Positive operators on three qubits: is AB + BA ≥ 0?

X, Y, Z are Pauli matrices, and a string is a product of them. Show that A and B are nonnegative, and decide whether AB + BA ≥ 0, as it would be for numbers.
  (a) A = 5 − 2X₁X₂ + Y₁Y₂ − X₁Z₃; B = 5 − Z₁ + Z₁X₂ − 3Z₃
  (b) A = 5 − X₁X₂ − 2Y₁Y₂ + X₁Z₃; B = 7 − 4Z₁ − 2Z₁X₂ + Z₃
  (c) A = 5 + X₁X₂ + Y₁Y₂ − 3X₁Z₃; B = 6 − 4Z₁ − Z₁X₂ + Z₃
  (d) A = 3 + X₁X₂ + Y₁Y₂ − X₁Z₃; B = 8 − 2Z₁ − 3Z₁X₂ + 3Z₃

Bounds are rounded outwards (lower ones down, upper ones up).

(a) A sum Σ aP of mutually anticommuting strings squares to Σ a², so it is at least −√(Σ a²). Splitting the terms into such groups,
  Y₁Y₂ − X₁Z₃ ≥ −√(1 + 1) = −√2
  −2X₁X₂ ≥ −2
and A ≥ 3 − √2 ≥ 1.58. Likewise
  −Z₁ + Z₁X₂ − 3Z₃ ≥ −5 (term by term)
and B ≥ 0. If A and B commuted, that would settle it. But AB − BA = −4iY₁X₂ + 4iY₁ − 2iX₁Y₂ − 2iY₁Z₃ + 2iY₁X₂Z₃.

Anticommuting pairs drop out of the symmetric product: AB + BA = 50 + 12X₁X₂Z₃ − 20X₁X₂ + 2X₁Z₂ − 6Y₁Y₂Z₃ + 10Y₁Y₂ + 6X₁ − 10X₁Z₃ − 10Z₁ + 10Z₁X₂ − 30Z₃. The question is whether M = AB + BA = 50 + 2H is nonnegative, where H = 6X₁X₂Z₃ − 10X₁X₂ + X₁Z₂ − 3Y₁Y₂Z₃ + 5Y₁Y₂ + 3X₁ − 5X₁Z₃ − 5Z₁ + 5Z₁X₂ − 15Z₃.

Take the state (unnormalized, with Z = 1 on ↑):
  4|↑↑↑⟩ − 3|↑↓↑⟩ + |↓↓↑⟩ on sites 1, 2 and 3, with ⟨X₁⟩ = ⟨X₁Z₃⟩ = −3/13, ⟨Z₁⟩ = 12/13, ⟨Z₃⟩ = 1, ⟨X₁X₂⟩ = ⟨X₁X₂Z₃⟩ = 4/13, ⟨X₁Z₂⟩ = 3/13, ⟨Y₁Y₂⟩ = ⟨Y₁Y₂Z₃⟩ = −4/13, ⟨Z₁X₂⟩ = −12/13
This gives ⟨H⟩ = 6·(4/13) − 10·(4/13) + 3/13 − 3·(−4/13) + 5·(−4/13) + 3·(−3/13) − 5·(−3/13) − 5·(12/13) + 5·(−12/13) − 15 = −330/13 ≤ −25.3846. Then ⟨M⟩ = 50 + 2·(−330/13) = −10/13 ≤ −0.7692, so the inequality is false. M's least eigenvalue (uncertified) is about −0.817.

(b) Grouping the terms,
  −2Y₁Y₂ + X₁Z₃ ≥ −√(4 + 1) = −√5
  −X₁X₂ ≥ −1
and A ≥ 4 − √5 ≥ 1.76. Likewise
  −4Z₁ − 2Z₁X₂ + Z₃ ≥ −7 (term by term)
and B ≥ 0. But AB − BA = −8iY₁X₂ − 4iY₁ + 16iX₁Y₂ + 8iY₁Z₃ + 4iY₁X₂Z₃.

Now AB + BA = 70 − 2X₁X₂Z₃ − 14X₁X₂ + 8X₁Z₂ − 4Y₁Y₂Z₃ − 28Y₁Y₂ + 2X₁ + 14X₁Z₃ − 40Z₁ − 20Z₁X₂ + 10Z₃. The question is whether M = AB + BA = 70 + 2H is nonnegative, where H = −X₁X₂Z₃ − 7X₁X₂ + 4X₁Z₂ − 2Y₁Y₂Z₃ − 14Y₁Y₂ + X₁ + 7X₁Z₃ − 20Z₁ − 10Z₁X₂ + 5Z₃.

Take the state:
  2|↑↑↓⟩ + 3|↑↓↓⟩ + |↓↑↓⟩ on sites 1, 2 and 3, with ⟨X₁⟩ = ⟨X₁Z₂⟩ = 2/7, ⟨Z₁⟩ = ⟨Z₁X₂⟩ = 6/7, ⟨Z₃⟩ = −1, ⟨X₁X₂⟩ = ⟨Y₁Y₂⟩ = 3/7, ⟨X₁Z₃⟩ = −2/7, ⟨X₁X₂Z₃⟩ = ⟨Y₁Y₂Z₃⟩ = −3/7
This gives ⟨H⟩ = 3/7 − 7·(3/7) + 4·(2/7) − 2·(−3/7) − 14·(3/7) + 2/7 + 7·(−2/7) − 20·(6/7) − 10·(6/7) + 5·(−1) = −39. Then ⟨M⟩ = 70 + 2·(−39) = −8, so the inequality is false. M's least eigenvalue is about −8.280.

(c) Grouping the terms,
  Y₁Y₂ − 3X₁Z₃ ≥ −√(1 + 9) = −√10
  X₁X₂ ≥ −1
and A ≥ 4 − √10 ≥ 0.83. Likewise
  −4Z₁ − Z₁X₂ + Z₃ ≥ −6 (term by term)
and B ≥ 0. But AB − BA = 8iY₁X₂ + 2iY₁ − 8iX₁Y₂ − 24iY₁Z₃ − 6iY₁X₂Z₃.

Now AB + BA = 60 + 2X₁X₂Z₃ + 12X₁X₂ − 2X₁Z₂ + 2Y₁Y₂Z₃ + 12Y₁Y₂ − 6X₁ − 36X₁Z₃ − 40Z₁ − 10Z₁X₂ + 10Z₃. The question is whether M = AB + BA = 60 + 2H is nonnegative, where H = X₁X₂Z₃ + 6X₁X₂ − X₁Z₂ + Y₁Y₂Z₃ + 6Y₁Y₂ − 3X₁ − 18X₁Z₃ − 20Z₁ − 5Z₁X₂ + 5Z₃.

Take the state:
  6|↑↑↓⟩ + 7|↑↓↓⟩ − 3|↓↑↓⟩ − 2|↓↓↓⟩ on sites 1, 2 and 3, with ⟨X₁⟩ = −32/49, ⟨Z₁⟩ = ⟨Z₁X₂⟩ = 36/49, ⟨Z₃⟩ = −1, ⟨X₁X₂⟩ = −33/49, ⟨X₁Z₂⟩ = −4/49, ⟨X₁Z₃⟩ = 32/49, ⟨Y₁Y₂⟩ = −9/49, ⟨X₁X₂Z₃⟩ = 33/49, ⟨Y₁Y₂Z₃⟩ = 9/49
This gives ⟨H⟩ = 33/49 + 6·(−33/49) + 4/49 + 9/49 + 6·(−9/49) − 3·(−32/49) − 18·(32/49) − 20·(36/49) − 5·(36/49) + 5·(−1) = −1831/49 ≤ −37.3673. Then ⟨M⟩ = 60 + 2·(−1831/49) = −722/49 ≤ −14.7346, so the inequality is false. M's least eigenvalue is about −14.821.

(d) Grouping the terms,
  Y₁Y₂ − X₁Z₃ ≥ −√(1 + 1) = −√2
  X₁X₂ ≥ −1
and A ≥ 2 − √2 ≥ 0.58. Likewise
  −2Z₁ − 3Z₁X₂ + 3Z₃ ≥ −8 (term by term)
and B ≥ 0. But AB − BA = 4iY₁X₂ + 6iY₁ − 4iX₁Y₂ − 4iY₁Z₃ − 6iY₁X₂Z₃.

Now AB + BA = 48 + 6X₁X₂Z₃ + 16X₁X₂ − 6X₁Z₂ + 6Y₁Y₂Z₃ + 16Y₁Y₂ − 6X₁ − 16X₁Z₃ − 12Z₁ − 18Z₁X₂ + 18Z₃. The question is whether M = AB + BA = 48 + 2H is nonnegative, where H = 3X₁X₂Z₃ + 8X₁X₂ − 3X₁Z₂ + 3Y₁Y₂Z₃ + 8Y₁Y₂ − 3X₁ − 8X₁Z₃ − 6Z₁ − 9Z₁X₂ + 9Z₃.

Take the state:
  4|↑↑↓⟩ + 5|↑↓↓⟩ − 2|↓↑↓⟩ − |↓↓↓⟩ on sites 1, 2 and 3, with ⟨X₁⟩ = −13/23, ⟨Z₁⟩ = ⟨Z₁X₂⟩ = 18/23, ⟨Z₃⟩ = −1, ⟨X₁X₂⟩ = −14/23, ⟨X₁Z₂⟩ = −3/23, ⟨X₁Z₃⟩ = 13/23, ⟨Y₁Y₂⟩ = −6/23, ⟨X₁X₂Z₃⟩ = 14/23, ⟨Y₁Y₂Z₃⟩ = 6/23
This gives ⟨H⟩ = 3·(14/23) + 8·(−14/23) − 3·(−3/23) + 3·(6/23) + 8·(−6/23) − 3·(−13/23) − 8·(13/23) − 6·(18/23) − 9·(18/23) + 9·(−1) = −633/23 ≤ −27.5217. Then ⟨M⟩ = 48 + 2·(−633/23) = −162/23 ≤ −7.0434, so the inequality is false. M's least eigenvalue is about −7.060.